Gap of a valence-bond solid of spin 3

An infinite chain repeats the sites A, B, of spins 3, 3. H = Σhᵢ has P(4) + P(5) + P(6) on AB and P(4) + P(5) + 2P(6) on BA, where P(J) projects two neighbours on total spin J. Bound the bulk gap Δ.

All bounds are rounded outwards (lower ones down, upper ones up). The percentage width comes from the printed bounds, as does the percentage after “at least”, which is rounded down.

The ground state Ω has n = 3, 3 spin-½ singlets on AB, BA, which caps J at 3, 3, and is unique by the AKLT argument. With x = Sᵢ·Sᵢ₊₁:
AB: J = 0, 1, 2, 3, 4, 5, 6 has x = −12, −11, −9, −6, −2, 3, 9, so h = (x + 12)(x + 11)(x + 9)(x + 6)(2x² − 26x + 75)/340200
BA: J = 0, 1, 2, 3, 4, 5, 6 has x = −12, −11, −9, −6, −2, 3, 9, so h = (x + 12)(x + 11)(x + 9)(x + 6)(15x² − 191x + 548)/2494800

Upper bounds. The single mode ΣuᵢSᵢᶻΩ is orthogonal to Ω. Sᵢᶻ raises a bond's total spin J by at most 1, so the bond costs K|uᵢ − uᵢ₊₁|², with K the product of the top J's probability, the mean squared matrix element and the first penalty. Correlations are ⟨SᵢᶻSⱼᶻ⟩ = (Sᵢ+1)(Sⱼ+1)/3 times −n/(n+2) for each bond between.
bond | J: probability | squared element | K | −n/(n+2)
AB | 0: 1/7, 1: 12/35, 2: 12/35, 3: 6/35 | 3 → 4: 11/7 | 66/245 | −3/5
BA | 0: 1/7, 1: 12/35, 2: 12/35, 3: 6/35 | 3 → 4: 11/7 | 66/245 | −3/5
For uᵢ = (−1)ⁱ a cell has energy 528/245 and squared norm 40, so Δ ≤ 66/1225. Optimizing a plane wave that alters Ω's matrix-product tensors on 1, 2 sites (24, 152 parameters, 0.08 s) gives Δ ≤ 66/1225, 0.0325 at a phase per cell of 0. On 1 site, waves with Sᶻ = 0, 1, 2 give 66/1225, 66/1225, 0.142.

On three sites the penalized spins of the two bonds overlap by 6j symbols. The lowest sectors of h₁ + h₂ with several states in which both bonds can be penalized:
sites | total spin | bond spins | overlaps | least nonzero level
ABA | 1 | 4 × 4 | [[3/14]] | 11/14
ABA | 2 | 4,5 × 4,5 | [[1/2,1/7], [1/7,1/42]] | (588E² − 868E + 275)(588E² − 1484E + 891) = 0, E = (31 − 2√34)/42
ABA | 3 | 4,5,6 × 4,5,6 | [[97/154,17√11/154,3√13/154], [17√11/154,3/28,√143/924], [3√13/154,√143/924,1/924]] | 0.1762
ABA | 4 | 4,5,6 × 4,5,6 | [[9/22,13√429/462,√195/66], [13√429/462,23/84,√55/132], [√195/66,√55/132,1/132]] | 0.03208
ABA | 5 | 4,5,6 × 4,5,6 | [[−23/154,2√11/11,3√10/22], [2√11/11,1/2,√110/66], [3√10/22,√110/66,1/33]] | 0.3649
ABA | 6 | 4,5,6 × 4,5,6 | [[−13/22,1/√22,3√6/11], [1/√22,2/3,2√33/33], [3√6/11,2√33/33,1/11]] | (E − 2)(396E³ − 1980E² + 2929E − 1323) = 0, E = 0.9063
BAB has the same least levels as ABA.
Over all sectors, listed or not, the nonzero levels are at least 0.032 on ABA and BAB. As H² ≥ Σ(hᵢ + hᵢ₊₁)² − Σhᵢ², and h² is at most its largest weight times h, H² ≥ γH holds with γ, set by BA, equal to 0.032 + 0.032 − 2, which is not positive.

Lower bounds. Let εₘ be the least nonzero level of m consecutive terms with open ends. Terms more than 1 apart commute, so their products are ≥ 0, and ‖h‖ ≤ 2. Squaring the block and adding its translates, as Knabe did, then gives Δ ≥ (mεₘ − 2)/(m − 1), which no length below makes positive. More flexibly, a semidefinite program makes Σᵢⱼhᵢhⱼ/(m − |i − j|) − γΣhᵢ/m + Y⊗1 − 1⊗Y ≥ 0 on the block, where Y acts on the excited states of m − 1 terms, within each total spin. Over all translates Y cancels and only distant products are missing, so H² ≥ γH and Δ ≥ γ.
m | largest matrix | εₘ ≥ | its total spin and sites | unknowns in Y | γ | seconds
2 | 7 | 0.0320 | 4, ABA | 6 | fails (≈ −0.95) | 0.06
3 | 33 | 0.0298 | 2, BABA | 180 | fails (≈ −0.12) | 0.5
4 | 189 | 0.0314 | 4, ABABA | 5786 | 0.0116 | 53

What mattered at m = 4. Each version of that inequality is limited by a worst block state (uncertified), whose products at distance 0, 1, … add up to about the best γ, in units of its energy. With Y = 0 it has 16, 34, 34, 16% of its energy on successive terms (averaged over degenerate states), whereas Y forces equal shares, on average over where the block starts.
version | % of its energy in the leading parts of h | products by distance | γ
Y = 0 | AB(4): 36, BA(4): 35, AB(5): 14, BA(5): 14, the rest: 1 | 1.006, −1.415, 0.189, 0.006 | none
no products beyond distance 1 | AB(4): 30, BA(4): 30, AB(5): 19, BA(5): 19, the rest: 2 | 1.011, −1.364 | none
full | AB(4): 38, BA(4): 37, AB(5): 12, BA(5): 12, the rest: 1 | 1.0040, −1.1955, 0.1977, 0.0056 | 0.0116

So 0.0116 ≤ Δ ≤ 0.0325, a width of 64% of the upper bound. The bound from the best explicit u above is too high by at least 65%.